Relaxation of a shock in a biased exclusion process with up to 2 particles a site

A particle hops from a site with a to a neighbour with b at rate u(a)v(b) times 16/17 to the right and 1/17 to the left, where u(1…2) = 2, 3 and v(0…1) = 2, 3. Detailed balance makes minus the generator similar to a symmetric H = Σhᵢ on the infinite chain. Bound Δ, the infimum of its positive spectrum over finite changes to the empty chain, the full chain and the kink that is empty on the left and full on the right.

All bounds are rounded outwards (lower ones down, upper ones up). The percentage width comes from the printed bounds, as does the percentage after “more than”, which is rounded up.

By occupations, minus the generator has these nonzero blocks on one bond:
01 10: [[4,−4], [−64,64]]/17, eigenvalues 0, 4
02 11 20: [[6,−6,0], [−96,102,−6], [0,−96,96]]/17, eigenvalues 0, 78/17, 126/17
12 21: [[9,−9], [−144,144]]/17, eigenvalues 0, 9
The largest eigenvalue of any block is at most 9. The slowest blocks on two bonds are
001 010 100: [[4,−4,0], [−64,68,−4], [0,−64,64]]/17, eigenvalues 0, 52/17, 84/17
002 011 020 101 110 200: [[6,−6,0,0,0,0], [−96,106,−6,−4,0,0], [0,−96,102,0,−6,0], [0,−64,0,68,−4,0], [0,0,−96,−64,166,−6], [0,0,0,0,−96,96]]/17, eigenvalues 0, 3.37, 4.94, 5.36, 7.55, …
012 021 102 111 120 201 210: [[13,−9,−4,0,0,0,0], [−144,150,0,−6,0,0,0], [−64,0,70,−6,0,0,0], [0,−96,−96,204,−6,−6,0], [0,0,0,−96,105,0,−9], [0,0,0,−96,0,100,−4], [0,0,0,0,−144,−64,208]]/17, eigenvalues 0, 4.00, 4.94, 5.93, 8.89, …
022 112 121 202 211 220: [[6,−6,0,0,0,0], [−96,111,−9,−6,0,0], [0,−144,153,0,−9,0], [0,−96,0,102,−6,0], [0,0,−144,−96,246,−6], [0,0,0,0,−96,96]]/17, eigenvalues 0, 4.27, 5.47, 6.90, 9.71, …
122 212 221: [[9,−9,0], [−144,153,−9], [0,−144,144]]/17, eigenvalues 0, 117/17, 189/17

Upper bounds. A lone particle or hole has the band w(1 − (8/17)cos k), with w = 4 or 9, so Δ ≤ 36/17. A kink's sector has exactly one zero mode, so by min–max the second level of any truncation is at least Δ. The configurations …00122…, …001022…, …002122…, …0010022…, …0011122…, …0022122… give [[13,−4,−9,0,0,0], [−64,74,0,−4,−6,0], [−144,0,159,0,−6,−9], [0,−64,0,74,0,0], [0,−96,−96,0,217,0], [0,0,−144,0,0,159]]/17, whose lowest level is about 0.00889 and whose second is at most 3.45. A droplet, a few particles in the empty chain or holes in the full one, has no zero mode, so its first level counts. It is taken up to translation, at k = 0. Keeping more and more configurations:
sector of | configurations kept | Δ ≤ | seconds, including any abandoned larger truncations
…0022… | 5, 19, 147 | 4.15, 2.74, 2.28 | 0.7
…00122… | 6, 22, 164 | 3.45, 2.61, 2.26 | 0.7
…00200… | 3, 5, 9, 15, 31 | 4.32, 4.20, 4.16, 4.16, 4.16 | 0.04
…002100… | 8, 19, 53, 134, 526 | 5.07, 5.03, 5.03, 5.03, 5.03 | 1
…22022… | 3, 5, 9, 15, 31 | 5.07, 5.05, 5.05, 5.05, 5.05 | 0.03
…220122… | 8, 19, 53, 134, 526 | 5.48, 5.47, 5.47, 5.47, 5.47 | 1

Lower bounds. Let εₘ be the least nonzero level of m consecutive terms with open ends. Terms more than 1 apart commute, so their products are ≥ 0, and ‖h‖ ≤ 9. Squaring the block and adding its translates, as Knabe did, then gives Δ ≥ (mεₘ − 9)/(m − 1). Gosset and Mozgunov's weights j(m + 1 − j) on the terms give (28/27)(ε₆ − 27/28) at m = 6. More flexibly, a semidefinite program makes Σᵢⱼhᵢhⱼ/(m − |i − j|) − γΣhᵢ/m + Y⊗1 − 1⊗Y ≥ 0 on the block, where Y acts on the excited states of m − 1 terms, within each class of strings that they connect. Over all translates Y cancels and only distant products are missing, so H² ≥ γH and Δ ≥ γ.
m | largest matrix | εₘ ≥ | particles in it | Knabe | Gosset–Mozgunov | unknowns in Y | γ | seconds
2 | 7 | 52/17 | 1 | none | none | 5 | 2.11764 | 0.04
3 | 19 | 2.668 | 1 | none | none | – | not run | <0.01
4 | 51 | 2.477 | 1 | 0.302 | 0.805 | – | not run | 0.01
5 | 141 | 2.369 | 1 | 0.711 | 1.18 | – | not run | 0.06
6 | 393 | 2.304 | 1 | 0.9648 | 1.38 | – | not run | 0.5

At m = 2, setting Y = 0 costs under 0.1% of γ.

So 2.11764 ≤ Δ ≤ 36/17, a width of under 0.001% of the upper bound. No kink or droplet has a positive level more than 0.00034% below the lower of the lone particle's and hole's bands.